A relativistic kinetic energy with a linear-plus-quartic potential on the line

A particle on the line has H = √(p² + M²) + V with M = 0 and V = 4x⁴ + 9|x| (ħ = c = 1). Enclose its lowest energy E₀.

Bounds are rounded outwards (lower ones down, upper ones up). Gaps and percentages come from the rounded numbers as printed.

As e^(−t|p|) preserves positivity, Barta's |p| ≥ (|p|φ)/φ holds for φ > 0. On the Poisson kernel b(b² + x²)^(−1), |p| acts as −∂/∂b. Take x > 0, since all terms are even.

φ = (1/9 + x²)^(−1) gives |p| ≥ (1/3 − 3x²)/(1/9 + x²). With U = V + (1/3 − 3x²)/(1/9 + x²),
  (9x² + 1)(U − 3) = 36x⁶ + 4x⁴ + 81x³ − 54x² + 9x = 81x(x − 1/3)² + 36x⁶ + 4x⁴ ≥ 0
so E₀ ≥ 3.

Upper bound. The state ψ = e^(−a²x²/2) has ⟨H⟩ = a/√π + 3/a⁴ + 9/(√π·a). That is least near a = 3.12, and a = 3 gives E₀ ≤ 3/√π + 1/27 + 3/√π = 1/27 + 6/√π < 3.423.

So 3.000 ≤ E₀ ≤ 3.423, a gap of 13% of the height above M + min V (3.37). Numerically (uncertified) E₀ ≈ 3.3670. On the same scale the lower bound misses it by 11%, and the upper by 1.7%.